The best order of 5 unequal ions on a ring

5 classical particles move on a circle of radius 1: 1 of kind A (charge q = 1), 1 of kind B (charge q = 2), 1 of kind C (charge q = 3), 1 of kind D (charge q = 4) and 1 of kind E (charge q = 9). A pair at chord distance r adds qq′/r. Find the order in the ground state, and enclose its energy E₀.

Bounds, including the cost of other orders, are rounded outwards (lower ones down, upper ones up), and the closest rival's energy down and its slack up. Percentages come from the printed bounds.

Clusters first. Each pair is best off diametrically opposite, which gives AB 1 × 1, AC 1 × 1.5, AD 1 × 2, AE 1 × 4.5, BC 1 × 3, BD 1 × 4, BE 1 × 9, CD 1 × 6, CE 1 × 13.5, DE 1 × 18. So E₀ ≥ 62.5. The sum of a triple's three such pair energies has the minimum (certified as below) ABC 6.228 (×1), ABD 7.859 (×1), ABE 15.824 (×1), ACD 10.611 (×1), ACE 21.231 (×1), ADE 26.573 (×1), BCD 14.893 (×1), BCE 28.524 (×1), BDE 34.671 (×1), CDE 42.503 (×1). Each pair lies in 3 triples, and dividing the total by 3 gives E₀ ≥ 69.63. The 5 clusters of 4, divided by 3, give 75.39.

In a fixed cyclic order a pair's angle θ stays between 0 and 2π, and with r = 2 sin(θ/2) its energy has a second derivative of at least (1/8)qq′. Under shifts δ with Σqδ = 0, the pairs' Taylor terms ½ × (1/8)qq′(δ − δ′)² add up to (19/16)Σqδ², as Σq = 19. So trial angles with net torques G (per radian) bound their whole order by E ≥ E_trial − Σ (4/19)G²/q. Take ACDBE at 0, 50.2, 123.5, 189.9, 281.4 degrees. For each later particle, a row gives the distance, the pair energy and the torque on that particle, each calculated from the angles.
A₁ | 0.8484, 3.536073, 3.7744 | 1.7618, 2.270429, 0.61 | 1.9925, 1.003744, −0.0435 | 1.2668, 7.10473, −4.3401
C₂ | 1.1939, 10.05151, 6.7549 | 1.8776, 3.195589, 0.5863 | 1.8037, 14.96952, −3.5861
D₃ | 1.0951, 7.305093, 5.5817 | 1.9629, 18.340018, 1.7908
B₄ | 1.4326, 12.564534, 6.1199
particle | G | slack
A₁ | −0.0008 | 1.35×10⁻⁷
C₂ | 0.0193 | 2.61×10⁻⁵
D₃ | −0.0076 | 3.04×10⁻⁶
B₄ | 0.0046 | 2.23×10⁻⁶
E₅ | −0.0155 | 5.62×10⁻⁶
The rows' pair energies sum to 13.914976 + 28.216619 + 25.645111 + 12.564534. The minimum for ACDBE is therefore in [80.341202, 80.341240].

trial for ACDBE | lower | upper | gap/E₀
equal spacing | 74.7 | 82.0 | 9.1%
equilibrium rounded to 5° | 80.296 | 80.363 | 0.083%
equilibrium rounded to 1° | 80.3350 | 80.3426 | 0.0095%
equilibrium rounded to 0.1° | 80.341202 | 80.341240 | 4.7×10⁻⁵%
Measured from the final upper bound, the cluster bounds leave 22%, 13% and 6.2%.

The closest rival, ADCBE, taken at 0, 56.9, 130.1, 189.5, 280.4, has the torques 0.0016, 0.0061, 0.0006, 0.0087, −0.017, so it can't go below its energy less its slack, 80.34809 − 0.00002 = 80.34807. Certifying all 12 orders (up to rotation and reflection) at their equilibria, in interval arithmetic, took 0.02 s.
rank | order | spacings, each to the nearest degree | E, at least
1 | ACDBE | 50, 73, 66, 91, 79 | 80.341229
2 | ADCBE | 57, 73, 59, 91, 80 | 80.34808
3 | ADBCE | 57, 64, 59, 101, 80 | 80.4296
4 | ABDCE | 42, 64, 74, 101, 78 | 80.449
5 | ACEBD | 48, 100, 91, 66, 54 | 80.480
6 | ABECD | 41, 90, 101, 74, 53 | 80.523
7 | ACBDE | 50, 58, 65, 109, 78 | 80.541
8 | ABCDE | 42, 58, 74, 110, 77 | 80.574
9 | ACBED | 48, 59, 91, 109, 54 | 80.601
10 | ABEDC | 41, 89, 110, 73, 47 | 80.671
11 | ABCED | 40, 58, 100, 109, 53 | 80.750
12 | ABDEC | 40, 64, 109, 100, 47 | 80.770
The first equilibrium's energy is at most 80.341230. So 80.341229 ≤ E₀ ≤ 80.341230, and the ground state is ACDBE. Any inequivalent order costs at least 0.0068 more, about 0.0085% of E₀.